Ground-state bootstrap of three planar rotors with cosine coupling

The angles φⱼ have period 2π, and nⱼ = −i ∂/∂φⱼ has no cut-off. H = n₁² + n₂² + n₃² + V, with
  V = −2 cos(φ₁ + φ₂) − cos(φ₁ − φ₃) − cos 2φ₂.
Bound the ground energy E₀ on both sides.

Bounds are rounded outwards (lower ones down, upper ones up). Gaps and growth factors come from the printed numbers.

The ground state is invariant under (φ₁, φ₂, φ₃) → (−φ₁, −φ₂, −φ₃) and (φ₁, φ₂, φ₃) → (φ₁ + π, φ₂ + π, φ₃ + π). For an angle θ, write i[H, θ] = 2κm with [θ, m] = i, and V′ = i[m, V]. The stationarity of m sin tθ is the recursion 2κt⟨m cos tθ m⟩ = ⟨V′ sin tθ⟩ − ½κt³⟨cos tθ⟩. For instance, at t = 1:
  θ = φ₁ + φ₂: κ = 2, m = 0.5n₁ + 0.5n₂, V′ = 2 sin(φ₁ + φ₂) + 0.5 sin(φ₁ − φ₃) + sin 2φ₂
    ⟨m cos θ m⟩ = (4 − 4⟨cos(φ₁ + φ₂)⟩ + 2⟨cos(φ₁ − φ₂)⟩ + ⟨cos(φ₂ + φ₃)⟩ − 4⟨cos(2φ₁ + 2φ₂)⟩ − ⟨cos(2φ₁ + φ₂ − φ₃)⟩ − 2⟨cos(φ₁ + 3φ₂)⟩)/16
  θ = φ₁ − φ₃: κ = 2, m = 0.5n₁ − 0.5n₃, V′ = sin(φ₁ + φ₂) + sin(φ₁ − φ₃)
    ⟨m cos θ m⟩ = 0.125 − 0.25⟨cos(φ₁ − φ₃)⟩ + 0.125⟨cos(φ₂ + φ₃)⟩ − 0.125⟨cos(2φ₁ + φ₂ − φ₃)⟩ − 0.125⟨cos(2φ₁ − 2φ₃)⟩
  θ = 2φ₂: κ = 4, m = 0.5n₂, V′ = sin(φ₁ + φ₂) + sin 2φ₂
    ⟨m cos θ m⟩ = (1 + ⟨cos(φ₁ − φ₂)⟩ − 4⟨cos 2φ₂⟩ − ⟨cos(φ₁ + 3φ₂)⟩ − ⟨cos 4φ₂⟩)/16

For a real periodic F, H is the local energy ε = (H exp F)/exp F plus a positive form in the operators ∂ⱼ − ∂ⱼF. Take
  F = 0.45 cos(φ₁ + φ₂) + 0.3 cos(φ₁ − φ₃) + 0.18 cos 2φ₂
  ∂₁F = −0.45 sin(φ₁ + φ₂) − 0.3 sin(φ₁ − φ₃)
  ∂₂F = −0.45 sin(φ₁ + φ₂) − 0.36 sin 2φ₂
  ∂₃F = 0.3 sin(φ₁ − φ₃)
  ε = −0.3573 − 1.1 cos(φ₁ + φ₂) − 0.4 cos(φ₁ − φ₃) − 0.162 cos(φ₁ − φ₂) − 0.28 cos 2φ₂ − 0.135 cos(φ₂ + φ₃) + 0.2025 cos(2φ₁ + 2φ₂) + 0.135 cos(2φ₁ + φ₂ − φ₃) + 0.09 cos(2φ₁ − 2φ₃) + 0.162 cos(φ₁ + 3φ₂) + 0.0648 cos 4φ₂
A sum of squares proves ε ≥ −1.93, so E₀ ≥ −1.93. With more harmonics,
  F = 0.65 cos(φ₁ + φ₂) + 0.3 cos(φ₁ − φ₃) + 0.09 cos(φ₁ − φ₂) + 0.18 cos 2φ₂ − 0.03 cos(2φ₁ + 2φ₂) − 0.01 cos(φ₁ + 3φ₂)
  ε = −0.5895 + 0.0216 cos 2φ₁ − 0.6436 cos(φ₁ + φ₂) − 0.4 cos(φ₁ − φ₃) − 0.0564 cos(φ₁ − φ₂) − 0.254 cos 2φ₂ − 0.195 cos(φ₂ + φ₃) − 0.027 cos(φ₂ − φ₃) + 0.1843 cos(2φ₁ + 2φ₂) + 0.195 cos(2φ₁ + φ₂ − φ₃) + 0.09 cos(2φ₁ − 2φ₃) + 0.027 cos(2φ₁ − φ₂ − φ₃) + 0.0081 cos(2φ₁ − 2φ₂) + 0.134 cos(φ₁ + 3φ₂) + 0.018 cos(φ₁ + 2φ₂ + φ₃) + 0.0324 cos(φ₁ − 3φ₂) + 0.063 cos 4φ₂ + 0.003 cos(3φ₂ + φ₃) − 0.078 cos(3φ₁ + 3φ₂) − 0.018 cos(3φ₁ + 2φ₂ − φ₃) − 0.0476 cos(2φ₁ + 4φ₂) − 0.003 cos(2φ₁ + 3φ₂ − φ₃) − 0.0108 cos(φ₁ + 5φ₂) + 0.0036 cos(4φ₁ + 4φ₂) + 0.0024 cos(3φ₁ + 5φ₂) + 0.0005 cos(2φ₁ + 6φ₂)
Now ε ≥ −1.66, so E₀ ≥ −1.66.

At level L, an operator O combines products of up to L of V's exponentials, and of up to L − 1 with one nⱼ. Every state has ⟨O†O⟩ ≥ 0, and the ground state is stationary and has ⟨O†[H, O]⟩ ≥ 0 too. The least and greatest ⟨H⟩ that they allow bound E₀, by exactly checked semidefinite duals. The gap is from the lower bound to the best trial energy, relative to the energy gained from V, −E₀ ≈ 1.16.

L | operators | lower, from ⟨O†O⟩ alone | lower | upper | gap | seconds
1 | 10 | −1.616 | −1.420 | none | 0.22 | 0.08
2 | 46 | −1.215 | −1.179 | 2.900 | 0.014 | 1

Trial states give E₀ ≤ −0.872 (a product state) and E₀ ≤ −1.163 (all |nⱼ| ≤ 9). With constraints left out at level 2:

restriction | lower | distance from the best trial energy grows by
no exponential multiplies an nⱼ | −1.234 | ×4.4
only multiples of one term's angle | −1.194 | ×1.9
no product of two exponentials | −1.231 | ×4.3
no new operator uses φ₁ + φ₂ | −1.292 | ×8.1
no new operator uses φ₁ − φ₃ | −1.238 | ×4.7

The constraints bound other means too. The last two columns are uncertified.

mean of | certified at level 2, with ⟨H⟩ ≤ the trial energy | an optimum of ⟨O†O⟩ ≥ 0 at level 1 | product state
cos(φ₁ + φ₂) | [0.610, 0.672] | 0.67 | 0.60
cos(φ₁ − φ₃) | [0.41, 0.53] | 0.56 | 0.41
cos 2φ₂ | [0.26, 0.37] | 0.45 | 0.44
n₁² | [0.313, 0.395] | 0.28 | 0.44
n₁n₂ | [0.169, 0.235] | 0.13 | 0 within 10⁻⁴
n₃² | [0.104, 0.190] | 0.13 | 0.17

Second-order perturbation theory gives −1.375, which is provably too low. The harmonic approximation min V + ½Σω, with min V ≈ −4 and ω ≈ 0.95, 2.24, 3.75, gives −0.53, which is provably too high.